Bounding an observable with 2-RDM conditions: 7 electrons in 6 orbitals of the radical C=C[NH] with its C1–C2 bond stretched to 3.15 Å

The radical C₂H₄N (SMILES C=C[NH], with its heavy atoms numbered from the left), with its C1–C2 bond stretched from 1.39 to 3.15 Å. Bond lengths in Å: C2–N 1.30. We keep 7 electrons in 6 localized ROHF/cc-pVDZ orbitals of the doublet, and freeze the other 16. Filled in the mean field: 1 = sp(N), 2 = π(C2–N), 3 = σ(C1–C2). Half filled: 4 = p(C1). Empty: 5 = σ*(C1–C2), 6 = π*(C2–N).

H = Σ h_pq E_pq + ½ Σ (pq|rs)(E_pq E_rs − δ_qr E_ps), where E_pq = a_p†a_q + b_p†b_q, and a and b annihilate up and down electrons. Our bounds are for this finite model, defined by these rounded integrals, with h_pq = h_qp, (pq|rs) = (qp|rs) = (rs|pq) and all others zero. Repulsion integrals under 2 were replaced by their mean field. All energies are in millihartree.
h11 = −2781, h22 = −2556, h33 = −1973, h44 = −1560, h55 = −2021, h66 = −2247, h13 = 153, h15 = 132, h24 = 13, h26 = 192, h35 = 212, h46 = −20
(11|11) = 699, (11|22) = 481, (11|33) = 214, (11|44) = 133, (11|55) = 288, (11|66) = 452, (22|22) = 510, (22|33) = 262, (22|44) = 139, (22|55) = 314, (22|66) = 497, (33|33) = 384, (33|44) = 328, (33|55) = 386, (33|66) = 298, (44|44) = 554, (44|55) = 331, (44|66) = 149, (55|55) = 420, (55|66) = 352, (66|66) = 533
(12|12) = 42, (13|13) = 15, (15|15) = 57, (16|16) = 40, (23|23) = 6, (25|25) = 8, (26|26) = 150, (34|34) = 18, (35|35) = 158, (36|36) = 13, (45|45) = 16, (56|56) = 16
(11|13) = −28, (11|15) = −138, (11|24) = −6, (11|26) = −148, (11|35) = −66, (11|46) = 6, (22|13) = −40, (22|15) = −51, (22|24) = −5, (22|26) = −55, (22|35) = −105, (22|46) = 6, (33|15) = 49, (33|26) = 57, (33|35) = −3, (44|13) = 41, (44|15) = 55, (44|24) = 3, (44|26) = 16, (44|35) = 142, (44|46) = −9, (55|13) = −7, (55|15) = 33, (55|26) = 43, (55|35) = −19, (66|13) = −44, (66|15) = −34, (66|24) = −4, (66|35) = −131, (66|46) = 5
(12|16) = −38, (12|23) = −4, (12|25) = −4, (12|56) = 9, (13|15) = 5, (13|26) = −7, (13|35) = 45, (14|34) = 5, (14|45) = 5, (15|24) = 2, (15|26) = 60, (15|35) = 13, (15|46) = −2, (16|23) = −2, (16|25) = 9, (16|36) = −7, (16|56) = −2, (23|25) = −6, (23|36) = 8, (23|56) = −9, (24|26) = 3, (25|36) = −8, (25|56) = 6, (26|35) = −38, (26|46) = −2, (34|45) = 16, (35|46) = −5, (36|56) = −13

We want two-sided bounds on A = E51², twice the amplitude for moving a pair from sp(N) to σ*(C1–C2), in the lowest doublet. Which conditions matter for it? The variational 2-RDM (two-electron reduced density matrix) lower bound, or bootstrap, is a semidefinite program. Its unknowns are the one- and two-body moments (expectation values), and it minimizes ⟨H⟩ under conditions that the true state meets. The moments that it finds, the minimizer, need not be those of any state. They can be taken real, and averaged over spin rotations and the changes of orbitals' signs that leave H unchanged. For an open shell, averaging over rotations makes the program smaller but the bound weaker. We start with the sum rules ⟨N⟩ = 7, ⟨E_pq N⟩ = 7⟨E_pq⟩ and ⟨S²⟩ = ¾, and with ⟨O†O⟩ ≥ 0 for every O that removes two electrons (the P condition), adds two (Q) or moves one (G). To bound A, we minimize ⟨A⟩ or ⟨−A⟩ instead, with the ceiling ⟨H⟩ ≤ −9819.56, which is just above the energy of the trial state. At each step we try further conditions, going on to larger ones, up to a limit, if none gains much. We shortlist them by their results, and from that list keep the cheapest that narrows the range at least three quarters as much as the best. Tables also give the gain in the energy bound.

For orbital 1, say, α1 = a1†a1, β1 = b1†b1, α1′ = 1 − α1, n1 = E11, m1 = 2 − n1, q1 = n1 − 1, S1 is its spin, and s1 and d1 project on single and double occupation. A configuration lists the number of electrons in each orbital. We compare with a trial state, here the lowest doublet eigenvector, at −9819.563. Its main configurations, with their weights rounded down, are 222100 75.8%, 220120 11.2%, 221110 6.0%, 202102 2.8%, 121120 0.92%, 112111 0.69%. Numbers are computed in floating point unless they are called proved. Proved bounds are rounded outwards. Unproved energies and gains can be off by 1 in their last digit, as we round them so that they add up. Working uses the printed numbers, an expectation value given without working uses the unrounded moments, and a 0 may be a small number rounded.

The trial state has ⟨A⟩ = −0.0656. Adding λA to H, made Hermitian, would change its energy by λ⟨A⟩ − ½χλ² to second order, with χ = 1.21 per hartree. So actual states with a small extra energy g can shift ⟨A⟩ by about √(2χg). P, Q and G bound the energy by −9828.249, which is g = 8.689 below the ceiling, and that suggests a range of ±0.1450. Diagonalizing H + λA for all λ shows that actual doublet states within that g shift it by −0.1452 and +0.1444 at most.

Step 1. The range is −0.2790 to 0.1145, a width of 0.3935. We always look at the end that is further from the trial state's value. Here that is the lower end, the minimizer of ⟨A⟩. We show a few of the moments, rounded, in units of 10⁻⁴. We mostly pick ones that differ a lot from the trial state's, or that A or a test below depends on.
moment | meaning | trial state | minimizer
m1 | holes in sp(N) | 269 | 750
m3q4 | holes in σ(C1–C2) times excess electrons in p(C1) | 0 | 352
q4n5 | excess electrons in p(C1) times electrons in σ*(C1–C2) | 0 | 296
S4·S5 | spin correlation of p(C1) and σ*(C1–C2) | −386 | 72
E51² | a pair from sp(N) to σ*(C1–C2) | −656 | −2790
E54² | a pair from p(C1) to σ*(C1–C2) | 0 | −162
E31m1 | an electron from sp(N) to σ(C1–C2), times holes in sp(N) | −53 | −234
Against the trial state, the minimizer changes the terms of H that move no electrons by +38.39. Among the others, it saves most on moving a pair from sp(N) to σ*(C1–C2) (−12.17), then an electron from π(C2–N) to π*(C2–N) (−9.45), then an electron from sp(N) to σ(C1–C2) (−4.14).

In the first two steps we search separately for broken equations ⟨[H, E_pq]⟩ = 0, and may reserve a numbered test for one of them, even if other kinds of test promise more. To find the other numbered tests, we scan thousands of simple inequalities at the minimizer, and pick a few that it breaks, favouring short ones with a large estimated gain.

(1) An eigenstate's energy doesn't change to first order when sp(N) is rotated into σ(C1–C2), so ⟨[H, E31]⟩ = 0. We write out the commutator's largest terms, with the moments as plain numbers, and add the others last.
⟨[H, E31]⟩ = ⟨87.5 m3 + 286 E31 + 98 E31n5 + 101 E51E53 + 205 E31E62 + 455 E31m1 − 13 E53² + …⟩ = 87.5(0.2838) + 286(−0.0756) + 98(−0.156) + 101(−0.143) + 205(0.0545) + 455(−0.0234) − 13(−0.6372) + 2.2 ≈ −15.51, which is impossible.

(2) An orbital that is empty or doubly occupied acts as a spin ½ (Anderson's pseudospin), which adding a pair flips. W = ¼[(n4 − 1)(n5 − 1) − (E45² + E54²)] is a product of the pseudospins of p(C1) and σ*(C1–C2). It is ¼ or −¾ if neither is singly occupied, and otherwise 0. So W ≤ ¼(1 − s4).
⟨¼(1 − s4) − W⟩ = ⟨¼ + ¼ q4 − ¼ s4 − ¼ q4n5 + ½ E54²⟩ = 2500 + ¼(41) − ¼(9907) − ¼(296) + ½(−162) = −121.5, which is impossible. The trial state gives 0.3.

(3) X = α4 + β4 − α3′ takes integer values, so X(X − 1) ≥ 0.
⟨½X(X − 1)⟩ = ⟨α3′ − α3′α4 − α3′β4 + α4β4⟩ = 1419 − 808 − 787 + 67 = −109, which is impossible. The trial state gives 0.8.

Erdahl's T1 condition is ⟨O†O + OO†⟩ ≥ 0 for any sum O of products of three annihilators. The three-body terms cancel. T2 is like T1, but for products of a creator followed by two annihilators. Braces limit O to some orbitals. Three sets in braces give the orbitals for each of O's three factors. Doublet or quartet limits O to that spin. We can ask that a few orbitals have a positive reduced density matrix, with only the electron numbers and spins that the other orbitals can complete. Its higher moments are new unknowns, shared with any other condition on those orbitals. The Brillouin conditions are ⟨[H, E_pq]⟩ = 0, which holds in any eigenstate.
A condition's cost is its number of Lagrange multipliers: one for an equation or inequality, and r(r + 1)/2 for each spin block with r rows, which makes 2034 for P, Q and G.
To search for good orbitals for a type of condition, we estimate the gains of many choices for the end that we look at, solve with up to three of the most promising, and list the best for that end. Other candidates may just take the orbitals of a numbered test. In all we solve with 15 conditions, and list 9.
condition | cost | energy gain | least ⟨A⟩ | greatest ⟨A⟩ | width
(1) alone | 1 | 0.000 | −0.2712 | 0.1061 | 0.3773
Brillouin conditions | 15 | 0.000 | −0.2708 | 0.1046 | 0.3754
density matrix of {3,4} | 15 | 0.107 | −0.2764 | 0.1128 | 0.3892
(2) for every choice of orbitals | 30 | 0.122 | −0.2774 | 0.1131 | 0.3905
(3) for every choice of orbitals | 30 | 0.145 | −0.2764 | 0.1128 | 0.3892
T1 on {3,4,5} | 37 | 2.266 | −0.2576 | 0.0915 | 0.3491
quartet T2 on {1,3,5}†{1,6}{2,6} | 45 | 0.061 | −0.2695 | 0.1140 | 0.3835
density matrix of {3,4,5} | 104 | 3.057 | −0.2395 | 0.0800 | 0.3195
T2 on {1,3,5}†{4}{3,4,5} | 141 | 2.428 | −0.2527 | 0.0885 | 0.3412
The Brillouin conditions close 0% of the energy gap, and 5% of the range. We keep the density matrix of {3,4,5}.

Step 2. We look at the lower end, the minimizer of ⟨A⟩.
moment | meaning | trial state | minimizer
m1 | holes in sp(N) | 269 | 626
m3 | holes in σ(C1–C2) | 3173 | 2989
m1n5 | holes in sp(N) times electrons in σ*(C1–C2) | 396 | 1137
S2·S4 | spin correlation of π(C2–N) and p(C1) | 6 | 185
E51² | a pair from sp(N) to σ*(C1–C2) | −656 | −2395

(4) X = α5 + β5 − β1′ − β3′ takes integer values, so X(X − 1) ≥ 0.
⟨½X(X − 1)⟩ = ⟨β1′ + β3′ + β1′β3′ − β1′α5 − β1′β5 − β3′α5 − β3′β5 + α5β5⟩ = 313 + 1494 + 49 − 262 − 307 − 1380 − 1303 + 1342 = −54, which is impossible. The trial state gives 11.

(5) The spin of p(C1) can couple to π(C2–N) only while that holds one electron, and S2·S4 is −¾ in a singlet and ¼ in a triplet. So S2·S4 ≤ ¼ s2.
⟨¼ s2 − S2·S4⟩ = ¼(209) − 185 ≈ −133, which is impossible. The trial state gives 33.

T2′ extends T2 by letting each of its two squares add its own single annihilators, on any of the same orbitals, to O. A triangle inequality says that the probabilities of an occupation pattern on three spin orbitals and of its opposite have a nonnegative sum.
We solve with 23 conditions, and list 10. From a long list like this one we also drop some at random, but never the best of all for that end.
condition | cost | energy gain | least ⟨A⟩ | greatest ⟨A⟩ | width
density matrix of {2,4} | 15 | 0.043 | −0.2384 | 0.0798 | 0.3182
Brillouin conditions | 15 | 0.023 | −0.2307 | 0.0749 | 0.3056
(5) for every choice of orbitals | 30 | 0.033 | −0.2389 | 0.0799 | 0.3188
(4) for every choice of orbitals | 60 | 0.110 | −0.2381 | 0.0797 | 0.3178
quartet T2 on {2,3,5,6}†{2,6}{5,6} | 78 | 0.449 | −0.2362 | 0.0741 | 0.3103
T1 on {1,3,4,5} | 220 | 0.560 | −0.2305 | 0.0733 | 0.3038
T2 on {1,3,5}†{1,2}{2,6} | 276 | 0.787 | −0.2234 | 0.0670 | 0.2904
all triangle inequalities | 440 | 0.241 | −0.2378 | 0.0792 | 0.3170
T2′ on {1,3,5}†{1,3}{2,6} | 673 | 0.114 | −0.2161 | 0.0754 | 0.2915
T2 on {1,3,5}†{2,6}{1,2,3} | 681 | 0.887 | −0.2112 | 0.0665 | 0.2777
We keep T2 on {1,3,5}†{2,6}{1,2,3}.

Step 3. We look at the lower end, the minimizer of ⟨A⟩.
moment | meaning | trial state | minimizer
m1 | holes in sp(N) | 269 | 564
m2q4 | holes in π(C2–N) times excess electrons in p(C1) | 1 | 139
S2·S4 | spin correlation of π(C2–N) and p(C1) | 6 | 172
E64 | an electron from p(C1) to π*(C2–N) | 16 | 458
E51² | a pair from sp(N) to σ*(C1–C2) | −656 | −2112

(6) This tests the amplitude for moving an electron from p(C1) to π*(C2–N) with the T1 operators u = a2a4b4 and v = a2b4a6, writing (u,v) for ⟨u†v + vu†⟩.
(u,u) = ⟨α2α4β4 + α2′α4′β4′⟩ = ⟨α2′ − α2′α4 − α2′β4 + α4β4⟩ = 475 − 215 − 329 + 27 = −42, which is already impossible
(v,v) = ⟨α2β4α6 + α2′β4′α6′⟩ = ⟨α2′ − α2′β4 − α2′α6 + β4α6⟩ = 475 − 329 − 473 + 298 = −29, which is already impossible
(u,v) = ⟨a6†a4α2′ − a6†a4β4⟩ = 9 − 33 = −24
For O = u + v, (O,O) = −42 + (−29) + 2(−24) = −119, which is impossible. The trial state gives 26.5.

(7) X = α4 + β4 − α2′ takes integer values, so X(X − 1) ≥ 0.
⟨½X(X − 1)⟩ = ⟨α2′ − α2′α4 − α2′β4 + α4β4⟩ = 475 − 215 − 329 + 27 = −42, which is impossible. The trial state gives 0.2.

We solve with 28 conditions, and list 10.
condition | cost | energy gain | least ⟨A⟩ | greatest ⟨A⟩ | width
(7) alone | 1 | 0.033 | −0.2106 | 0.0662 | 0.2768
(6) with any coefficients | 3 | 0.118 | −0.2092 | 0.0648 | 0.2740
T1 on {2}{4}{4,6} | 7 | 0.156 | −0.2086 | 0.0638 | 0.2724
density matrix of {2,4} | 15 | 0.072 | −0.2100 | 0.0659 | 0.2759
Brillouin conditions | 15 | 0.041 | −0.2021 | 0.0622 | 0.2643
doublet T1 on {3,5}{1,3,5}{2,4,6} | 300 | 0.706 | −0.1991 | 0.0549 | 0.2540
T1 on {1,2,3,5,6} | 875 | 0.937 | −0.1922 | 0.0453 | 0.2375
quartet T2 on {1,2,3,5,6}†{4,6}{1,2,3,5,6} | 1035 | 0.699 | −0.1991 | 0.0500 | 0.2491
all of T1 | 2695 | 1.952 | −0.1751 | 0.0236 | 0.1987
quartet T2 on {1,2,3,5,6}†{1,3,4,5,6}{2,3,4,5,6} | 2850 | 1.260 | −0.1866 | 0.0329 | 0.2195
We keep all of T1.

Step 4. We look at the lower end, the minimizer of ⟨A⟩. The unit is now 10⁻⁵.
moment | meaning | trial state | minimizer
d6 | π*(C2–N) doubly occupied | 3813 | 4238
m1 | holes in sp(N) | 2686 | 4578
m1n5 | holes in sp(N) times electrons in σ*(C1–C2) | 3962 | 8034
S5·S6 | spin correlation of σ*(C1–C2) and π*(C2–N) | −466 | −771
E51² | a pair from sp(N) to σ*(C1–C2) | −6556 | −17506

(8) This tests the amplitude for moving two electrons from π(C2–N) and σ*(C1–C2) to σ(C1–C2) and π*(C2–N) with the T2 operators u = b6†a5a6, v = b2†a2a5 and w = b2†a3a6.
(u,u) = ⟨α5α6β6′ + α5′α6′β6⟩ = ⟨β6 + α5α6 − α5β6 − α6β6⟩ = 5119 + 1026 − 1540 − 4238 = 367
(v,v) = ⟨α2β2′α5 + α2′β2α5′⟩ = ⟨α2′ − α2′β2′ − α2′α5 + β2′α5⟩ = 4605 − 3746 − 893 + 1017 = 983
(w,w) = ⟨β2′α3α6 + β2α3′α6′⟩ = ⟨α3′ − β2′α3′ + β2′α6 − α3′α6⟩ = 15106 − 930 + 3993 − 1001 = 17168
(u,v) = ⟨a2†b6†b2a6⟩ = 591
(u,w) = ⟨−a3†b6†b2a5⟩ = −302
(v,w) = ⟨a3†a6†a5a2⟩ = 1900
For O = 11u − 8v + w, (O,O) = 121(367) + 64(983) + 17168 − 176(591) + 22(−302) − 16(1900) = −16573, which is impossible. The trial state gives 12476.

(9) X = α5 + α6 − α1′ − α2′ takes integer values, so X(X − 1) ≥ 0.
⟨½X(X − 1)⟩ = ⟨α1′ + α2′ + α1′α2′ − α1′α5 − α1′α6 − α2′α5 − α2′α6 + α5α6⟩ = 2289 + 4605 + 314 − 2219 − 663 − 893 − 4585 + 1026 = −126, which is impossible. The trial state gives 144.

We solve with 20 conditions, and list 10.
condition | cost | energy gain | least ⟨A⟩ | greatest ⟨A⟩ | width
(9) alone | 1 | 0.000 | −0.1743 | 0.0236 | 0.1979
(8) alone | 1 | 0.007 | −0.1746 | 0.0234 | 0.1980
Brillouin conditions | 15 | 0.001 | −0.1697 | 0.0206 | 0.1903
T1 on {1,2,3} | 37 | 0.000 | −0.1751 | 0.0236 | 0.1987
T2 on {2,6}†{2,6}{3,5} | 172 | 0.072 | −0.1722 | 0.0208 | 0.1930
T2 on {1,3,5}†{4}{1,3,5} | 216 | 0.120 | −0.1710 | 0.0220 | 0.1930
T1 on {1,2,3,4,5} | 875 | 0.000 | −0.1751 | 0.0236 | 0.1987
T2 on {1,2,6}†{2,3,5}{3,5,6} | 1074 | 0.086 | −0.1719 | 0.0205 | 0.1924
density matrices of {1,2,3,6} and {1,3,4,5} | 1692 | 1.138 | −0.1367 | 0.0012 | 0.1379
T2′ on {1,2,5,6}†{1,5}{1,2,3,5,6} | 3181 | 0.417 | −0.1555 | 0.0093 | 0.1648
We keep the density matrices of {1,2,3,6} and {1,3,4,5}.

Step 5. We look at the lower end, the minimizer of ⟨A⟩. The unit is now 10⁻⁴.
moment | meaning | trial state | minimizer
m1 | holes in sp(N) | 269 | 385
m1n5 | holes in sp(N) times electrons in σ*(C1–C2) | 396 | 631
S4·S6 | spin correlation of p(C1) and π*(C2–N) | −24 | 8
E51² | a pair from sp(N) to σ*(C1–C2) | −656 | −1367
E51E62 | electrons from sp(N) to σ*(C1–C2) and from π(C2–N) to π*(C2–N) | −1481 | −1668

The stability condition is ⟨[O†, [H, O]]⟩ ≥ 0 for every combination O of the E_pq, which keeps N and S and so can't lower the energy.
We solve with 22 conditions, and list 10.
condition | cost | energy gain | least ⟨A⟩ | greatest ⟨A⟩ | width
Brillouin conditions | 15 | 0.018 | −0.1326 | −0.0021 | 0.1305
T2 on {2,6}†{2,6}{3,5} | 172 | 0.053 | −0.1358 | −0.0005 | 0.1353
quartet T2 on {2,3,5,6} | 300 | 0.039 | −0.1359 | −0.0002 | 0.1357
stability condition | 666 | 0.000 | −0.1367 | 0.0012 | 0.1379
quartet T2 on {1,2,3,5}†{1,3,5,6}{2,3,5,6} | 820 | 0.168 | −0.1322 | −0.0027 | 0.1295
density matrix of {2,3,5,6} | 846 | 0.336 | −0.1311 | −0.0063 | 0.1248
T1 on {1,2,3,4,5} | 875 | 0.000 | −0.1367 | 0.0012 | 0.1379
quartet T2 on {1,2,3,5,6} | 1275 | 0.226 | −0.1310 | −0.0039 | 0.1271
quartet T2 on {1,2,3,5,6}†{1,3,4,5,6}{2,3,4,5,6} | 2850 | 0.338 | −0.1286 | −0.0069 | 0.1217
T2 on {1,2,3,5,6}†{1,2,3,5}{1,3,4,5,6} | 14575 | 0.417 | −0.1268 | −0.0111 | 0.1157
We keep T2 on {1,2,3,5,6}†{1,2,3,5}{1,3,4,5,6}.

For comparison, we add whole conditions to P, Q and G in place of ours.
condition | cost | energy gap | width | width with the Brillouin conditions too
all of T1 | 2695 | 2.878 | 0.2179 | 0.2106
all of T2′ | 30201 | 0.445 | 0.0661 | 0.0623

For the member of the multiplet with Sz = S, which S₊ annihilates, instead of the average over rotations, P, Q and G alone would cost 5772 and leave an energy gap of 4.230.

For the conditions that we kept, the Lagrange multipliers write A and −A as constants plus terms with nonnegative expectation values (sum-of-squares certificates, too long to print). Rounding them and the trial state, checking in exact arithmetic and rounding the result outwards proves −0.1268 ≤ ⟨A⟩ ≤ −0.0110.